13 repelling beads joined by 18 springs

Classical beads a to m move in three dimensions. Each of the springs ab, ac, al, bc, bd, de, di, dk, ef, eg, fg, fh, hi, hj, ij, kl, km, lm has the energy r²/2, and each of the 78 pairs of beads adds 1/r², r being their distance. Springs can cross. Enclose the lowest energy E₀.

Bounds are rounded outwards (lower ones down, upper ones up), the best c down, and energies in other dimensions up. Gaps come from the printed bounds.

For any w > 0, 1/r² ≥ m(w) − wr²/2 with m = √(2w), and equality at w = 2/r⁴. Giving each pair a weight w leaves Σ m(w) plus a quadratic form in the positions, with the matrix Ω = L − L(w), where L is the springs' graph Laplacian and L(w) that of the weights. So Ω ⪰ 0 proves E₀ ≥ Σ m(w).

Equal weights. The degrees are 3, 3, 2, 4, 3, 3, 2, 3, 3, 2, 3, 3, 2, and det(λ − L) = λ(λ − 3)²(λ² − 4λ + 1)(λ² − 8λ + 13)(λ³ − 9λ² + 23λ − 13)². Its lowest nonzero root, 0.26795, must cover the eigenvalue 13w of L(w), so w = 0.02061 (rounded down) and E₀ ≥ 15.83.

Paths. There are 18, 22, 22, 16 pairs at graph distances D = 1, 2, 3, 4. Try w = c/D⁴. By Cauchy–Schwarz a pair's r² is at most D times the sum of r² along a shortest path, so it loads each spring there by c/D³, shared equally among such paths. The loads, divided by c, are
bd de di dk: 1 + 5/8 + 9/27 + 8/64 = 2.0833
al fh: 1 + 4/8 + 2/27 = 1.5741
ab ef hi kl: 1 + 2/8 + (5/2)/27 + 4/64 = 1.4051
bc eg ij km: 1 + 1/8 + (5/2)/27 + 4/64 = 1.2801
ac fg hj lm: 1 + 1/8 + (3/2)/27 = 1.1806
Loads up to 1 keep Ω ⪰ 0, so c ≈ 0.4800. The unrounded c gives m ≈ 0.97980, 0.24495, 0.10887, 0.06124 and E₀ ≥ 26.40. Testing Ω directly allows c = 0.585, for 29.14.

Free weights. E is convex in the Gram matrix of the beads, so its minimum in 12 dimensions is easy to find, and its unrounded distances give the best w, here rounded down.
pairs | D | r | w | m
ab ef hi kl | 1 | 1.296 | 0.709 | 1.19080
ac fg hj lm | 1 | 1.227 | 0.882 | 1.32816
al fh | 1 | 1.368 | 0.571 | 1.06864
bc eg ij km | 1 | 1.272 | 0.764 | 1.23612
bd de di dk | 1 | 1.543 | 0.352 | 0.83905
ad df dh dl | 2 | 2.487 | 0.0522 | 0.32311
ak bl eh fi | 2 | 2.125 | 0.0981 | 0.44294
am cl fj gh | 2 | 2.576 | 0.0453 | 0.30100
be bi ek ik | 2 | 2.716 | 0.0367 | 0.27092
bk ei | 2 | 2.072 | 0.108 | 0.46476
cd dg dj dm | 2 | 2.815 | 0.0318 | 0.25219
ae ai bf bh el fk hk il | 3 | 3.746 | 0.0101 | 0.14213
bg bj ce ci em gk im jk | 3 | 3.886 | 0.00876 | 0.13236
bm ck ej gi | 3 | 3.064 | 0.0226 | 0.21260
cm gj | 3 | 3.751 | 0.01 | 0.14142
af ah fl hl | 4 | 4.879 | 0.00353 | 0.08402
ag aj cf ch fm gl hm jl | 4 | 4.914 | 0.00343 | 0.08283
cg cj gm jm | 4 | 4.965 | 0.00329 | 0.08112
Ω has the diagonal 0.608, 0.835, 0.213, 2.256, 0.835, 0.608, 0.213, 0.608, 0.835, 0.213, 0.835, 0.608, 0.213, and exact elimination finds only the positive pivots 0.608, 0.696, 0.07, 0.978, 0.544, 0.486, 0.03, 0.09, 0.308, 0.003, 0.01, 0.007. So E₀ ≥ 32.456. Weights of 14 digits (0.02 s) give 32.476696, and with the best of 150 descents in 3D,
32.476696 ≤ E₀ ≤ 32.476697.

Relative to the upper bound, the gap is 51% with equal weights, 19% with paths, 10% with the best c and under 0.0001% with free weights. The relaxed optimum spans 3 dimensions (numerically), with Σx² = 45.7, 10.1, 10.1 along its principal axes. The best energies found in 1D (61.1945) and in 2D (32.5782) obey the same bound.